Saturation field of competing exchange on a modulated ruby lattice, J = (1, −1, 0.6)

Spins 1/2 sit on an infinite ruby lattice with a periodic pattern of couplings. Its 2D cell has six sites (A1 to A3, B1 to B3), and B2(0,−1) is B2 shifted by (0,−1) cells. Each cell's twelve bonds form three symmetry classes:
class 1, J₁ = 1: A1–A2, A1–A3, A2–A3 (making triangles)
class 2, J₂ = −1: B1–B2, B1–B3, B2–B3 (making triangles)
class 3, J₃ = 0.6: A1–B1, A1–B2(0,−1), A2–B2(−1,0), A2–B3, A3–B1(−1,0), A3–B3(0,−1) (making hexagons)
H = Σ J Sᵢ·Sⱼ − h Σ Sᶻᵢ counts each bond once, with ħ = 1. Bound h*, the least h at which the fully polarized state is a ground state.

Bounds are rounded outwards (lower ones down, upper ones up). Gaps come from the printed bounds.

Let p₁, p₂, p₃ average the singlet projector Π = 1/4 − S·S by class, and n average ν = 1/2 − Sᶻ. A cell's energy exceeds the polarized state's by −3p₁ + 3p₂ − 3.6 p₃ + 6hn. Since 0 ≤ Πᵢⱼ ≤ νᵢ + νⱼ, and the antiferromagnetic couplings sum to 3.2 at A1 and 1.2 at B1, h* ≤ 3.2.

Give a magnon, or one flipped spin, the amplitudes u = −2, 4, −2, 0, −1, −1 on A1, A2, A3, B1, B2, B3, changing sign with each step along the second axis. A bond's Π is then (Δu)²/2, and by class Σ(Δu)² is 2 × 6² = 72, 2 × 1² = 2 and 2 × 2² + 2 × 3² + 2 × 5² = 76. So h* ≥ (72 − 2 + 0.6 × 76)/(2 × 26) = 289/130 > 2.223.

This optimized state lies below the polarized one for h under its entry, by interval arithmetic.
state | h* ≥
one magnon, with Bloch phases (0°, 180°) per cell | 2.229
A search for compact bound states of two, three or four magnons found none that beats one magnon.

Spread the coefficients of −3p₁ + 3p₂ − 3.6 p₃ + 6hn over a cluster to make an operator W, perhaps with added terms whose weights cancel over equivalent places. If W ≥ 0, then summing its symmetry copies shows that no state lies below the polarized one, so h* ≤ h. Here is one of 12 clusters tried with tuned weights, the best trade-off of bound and simplicity in its size range:
I, A1 with two of its four neighbours and three further sites: A1, A2, A3, B1(−1,0), B2(−1,0), B3(−1,0)
The table has the best h at which a search by Newton's method certified each, to 0.001, with the number of free weights in brackets.
cluster | sites | equal weights | tuned weights | added pair terms | added three-site terms | gap relative to 2.229 | seconds
I | 6 | 2.650 | 2.230 (4) | 2.230 (8) | 2.230 (10) | 0.045% | 0.9

At h = 2.24, number the sites of I from 1 to 6 and share out these weights evenly:
Π, class 1, total −3: −1.88 over 1–2, 1–3; −1.12 over 2–3
Π, class 2, total 3: 3 over 4–5; 0 over 4–6, 5–6
Π, class 3, total −3.6: −3.6 over 2–5, 3–4
ν, A sites, total 6.72: 1.42 over 1; 5.3 over 2, 3
ν, B sites, total 6.72: 6.71 over 4, 5; 0.01 over 6
With 1 to 6 flipped spins, W's lowest levels are 0.0096, 0.020, 1.3, 3.6, 8.1, 13. Interval Cholesky factorization proves W ≥ 0.0095 outside the polarized state, where it vanishes, so h* ≤ 2.24. The table's 2.230 comes from a separate certificate at that h, with the weights tuned to seven decimals.

The best upper bound is the table's entry for I with tuned weights, whose certificate isn't printed. So 2.229 ≤ h* ≤ 2.230. The two sides are only 0.001 apart.